Classical Heisenberg spins on the breathing pyrochlore lattice, with J₁, J₂, J₄ and J₄′

The infinite breathing pyrochlore lattice has sites (0,0,0), (2,2,0), (2,0,2), (0,2,2), repeated with periods (5,5,0), (5,0,5) and (0,5,5), with metric R² = x² + y² + z². Each site has a classical unit vector S in three dimensions, and H = Σ J Sᵢ·Sⱼ, counting each pair once, with couplings labelled by symmetry class.

class | R² | example | pairs per site
1 | 8 | (0,0,0) to (2,2,0) | 3/2
2 | 18 | (−3,−3,0) to (0,0,0) | 3/2
4 | 50 | (0,0,0) to (−5,5,0) | 3
4′ | 50 | (0,0,0) to (5,5,0) | 3

Bound the ground-state energy per site, E₀, for (J₁, J₂, J₄, J₄′) = (−6, 2, −1, −3), (3, −1, −1, 1), (5, 2, 2, −4) and (6, −2, 1, 1).

Decimal bounds are rounded outwards (lower ones down, upper ones up). The field that saturates the spins is rounded up, and gaps come from the printed bounds.

The Luttinger–Tisza method relaxes |S| = 1 on every site to ⟨|S|²⟩ = 1 on average. The energy is then a quadratic form in Fourier modes, so E₀ ≥ min λ(k), where λ is the lowest eigenvalue of Λ = ½ Σ J e^(ik·r), summed over the separations r from one sublattice to another. Here k·r = ux + vy + wz, and the sublattices are those of (0,0,0), (0,2,2), (2,0,2) and (2,2,0). The nonzero upper entries are
Λ₁₁ = J₄(cos(5u−5w) + cos(5u−5v) + cos(5v−5w)) + J₄′(cos(5u+5v) + cos(5u+5w) + cos(5v+5w))
Λ₁₂ = (1/2)J₁ e^(i(2v+2w)) + (1/2)J₂ e^(i(−3v−3w))
Λ₁₃ = (1/2)J₁ e^(i(2u+2w)) + (1/2)J₂ e^(i(−3u−3w))
Λ₁₄ = (1/2)J₁ e^(i(2u+2v)) + (1/2)J₂ e^(i(−3u−3v))
Λ₂₂ = J₄(cos(5u+5v) + cos(5u+5w) + cos(5v−5w)) + J₄′(cos(5u−5w) + cos(5u−5v) + cos(5v+5w))
Λ₂₃ = (1/2)J₁ e^(i(2u−2v)) + (1/2)J₂ e^(i(−3u+3v))
Λ₂₄ = (1/2)J₁ e^(i(2u−2w)) + (1/2)J₂ e^(i(−3u+3w))
Λ₃₃ = J₄(cos(5u+5v) + cos(5u−5w) + cos(5v+5w)) + J₄′(cos(5u+5w) + cos(5u−5v) + cos(5v−5w))
Λ₃₄ = (1/2)J₁ e^(i(2v−2w)) + (1/2)J₂ e^(i(−3v+3w))
Λ₄₄ = J₄(cos(5u+5w) + cos(5u−5v) + cos(5v+5w)) + J₄′(cos(5u+5v) + cos(5u−5w) + cos(5v−5w))

Symmetric points of the zone, with some exact eigenvalues, are:
k₁ = (0°, 0°, 0°): (6J₄ + 6J₄′ − J₁ − J₂)/2 (×3), (3J₁ + 3J₂ + 6J₄ + 6J₄′)/2
k₂ = (36°, 0°, 0°): (−J₁ − J₂ − 2J₄ − 2J₄′)/2 (×2), (3J₁ − J₂ − 2J₄ − 2J₄′)/2, (3J₂ − J₁ − 2J₄ − 2J₄′)/2
k₃ = (36°, 18°, 0°): (−J₁ − J₂ − 2J₄ − 2J₄′)/2 (×2), (3J₁ − J₂ − 2J₄ − 2J₄′)/2, (3J₂ − J₁ − 2J₄ − 2J₄′)/2
k₄ = (18°, 18°, 18°): (2J₄′ − J₁ − J₂ − 2J₄)/2 (×2), and two more

For (−6, 2, −1, −3), in terms of each class's mean C = ⟨Sᵢ·Sⱼ⟩, the energy per site is E = −9C₁ + 3C₂ − 3C₄ − 9C₄′ ≥ −24. A squared sum of the spins a, b, c, … of a cluster is never negative, and averaging it over the cluster's symmetry images constrains these means. Brackets give the classes of its pairs. Elaborate squares can do better than simple ones, but are listed only where they match the best bound from λ.
On the straight row a (−3,−3,0), b (0,0,0), c (2,2,0) [bc in class 1; ab in 2; ac in 4′], ⟨|a + b − 2c|²⟩ = 6 − 4C₁ + 2C₂ − 4C₄′, so L₁ = 3 − 2C₁ + C₂ − 2C₄′ ≥ 0. So E + 18 = 3L₁ + 3(1 − C₁) + 3(1 − C₄) + 3(1 − C₄′) ≥ 0.
In floating point, λ = −18, −6, −6, −9.1652 at the symmetric points. The least found is −18, at k₁.
Collinear spins at azimuth k·r + φ on the site at r (one φ for each sublattice), with k = (0°, 0°, 0°), φ = (0°, 0°, 0°, 0°), all at polar angle 90° (as whenever none is given), have C = (1, 1, 1, 1) and E = −18. So E₀ = −18. Relative to the size of the upper bound, the gaps were 33% (bonds) and 0 (squares).

For (3, −1, −1, 1), E = (9/2)C₁ − (3/2)C₂ − 3C₄ + 3C₄′ ≥ −12.
On the regular tetrahedron a (0,0,0), b (2,2,0), c (2,0,2), d (0,2,2) [all pairs in class 1], ⟨|a + b + c + d|²⟩ = 4 + 12C₁, so L₂ = 1 + 3C₁ ≥ 0.
On a (0,−3,−3), b (7,0,−3), c (5,−5,0), d (0,0,0), e (2,0,2) [de in 1; ad in 2; ac, ae, bc, ce in a further class 3, with R² = 38; be, cd in 4; ab, bd in a further class 5, with R² = 58], L₃ = ⟨|a + b + c − d − e|²⟩ = 5 + 2C₁ − 2C₂ − 4C₄ ≥ 0. So E + 31/4 = L₂ + (3/4)L₃ + 3(1 + C₄′) ≥ 0.
Here λ = −1, −3, −3, −7.0828 at the symmetric points. The least found is −7.0828, at k₄. A grid of N steps along each reciprocal period misses at most B(2π/N)²/8, where B sums bounds on Λ's second derivatives in those phases. With B = 639/50, the grids N = 8, 64, 8192 (refined only where needed, in interval arithmetic) each have the least λ = −7.08276, and so prove E₀ ≥ −8.07, −7.099, −7.0828, in 0.6 s. The eigenvector at (18°, 18°, 18°) would need |S|² = (3.64, 0.12, 0.12, 0.12) on the sublattices.
Collinear spins with k = (0°, 0°, 180°), φ = (0°, 180°, 180°, 0°) have C = (−1/3, 1, −1/3, −1/3) and E = −3. Noncoplanar spins, optimized in the 32-site cell with periods (10,10,0), (10,0,10), (0,10,10) (directions not listed), have C = (−0.2654, 0.3741, 0.8803, −0.8803) and E ≤ −7.0372. So −7.0828 ≤ E₀ ≤ −7.0372. The gaps were 71% (bonds), 10% (squares) and 0.65% (Luttinger–Tisza). The lower bound used only ⟨|S|²⟩ = 1, so it holds for every mode. The uniform mode has eigenvalue 3, so at magnetization M, E ≥ −7.0828 + 10.0828M², and a field h ≥ 20.17, which adds −hM, saturates the spins.

For (5, 2, 2, −4), E = (15/2)C₁ + 3C₂ + 6C₄ − 12C₄′ ≥ −57/2.
On the regular tetrahedron a (0,−3,−3), b (−3,0,−3), c (−3,−3,0), d (0,0,0) [all pairs in class 2], ⟨|a + b + c + d|²⟩ = 4 + 12C₂, so L₄ = 1 + 3C₂ ≥ 0.
On the regular tetrahedron a (0,0,0), b (−5,5,0), c (−5,0,5), d (0,5,5) [ab, ac, bc in 4; ad, bd, cd in 4′], L₅ = ⟨|a + b + c − 2d|²⟩ = 7 + 6C₄ − 12C₄′ ≥ 0. So E + 21/2 = (5/2)L₂ + L₄ + L₅ ≥ 0.
Here λ = −19/2, −3/2, −3/2, −19/2 at the symmetric points. The least found is −21/2, at k = (12°, 12°, 0°). The eigenvector there would need |S|² = (0, 2, 2, 0) on the sublattices.
Collinear spins with k = (0°, 0°, 0°), φ = (0°, 180°, 180°, 0°) have C = (−1/3, −1/3, 1, 1) and E = −19/2. Noncoplanar spins with k = (−12°, 12°, 0°), φ = (0°, 0°, 180°, 180°) and polar angles (90°, 180°, 0°, 90°) have C = (−1/3, −1/3, 7/12, 5/6) and E = −10. So −21/2 ≤ E₀ ≤ −10. The gaps were 185% (bonds) and 5.0% (squares).

For (6, −2, 1, 1), E = 9C₁ − 3C₂ + 3C₄ + 3C₄′ ≥ −18.
On the sites of L₅, ⟨|a + b + c + d|²⟩ = 4 + 6C₄ + 6C₄′, so L₆ = 2 + 3C₄ + 3C₄′ ≥ 0. So E + 8 = 3L₂ + L₆ + 3(1 − C₂) ≥ 0.
Here λ = 4, −8, −8, −5.2111 at the symmetric points. The least found is −8, at k₂ and k₃.
Collinear spins with k = (0°, 0°, 36°), φ = (0°, 108°, 108°, 0°) have C = (−1/3, 1, −1/3, −1/3) and E = −8. So E₀ = −8. The gaps were 125% (bonds) and 0 (squares).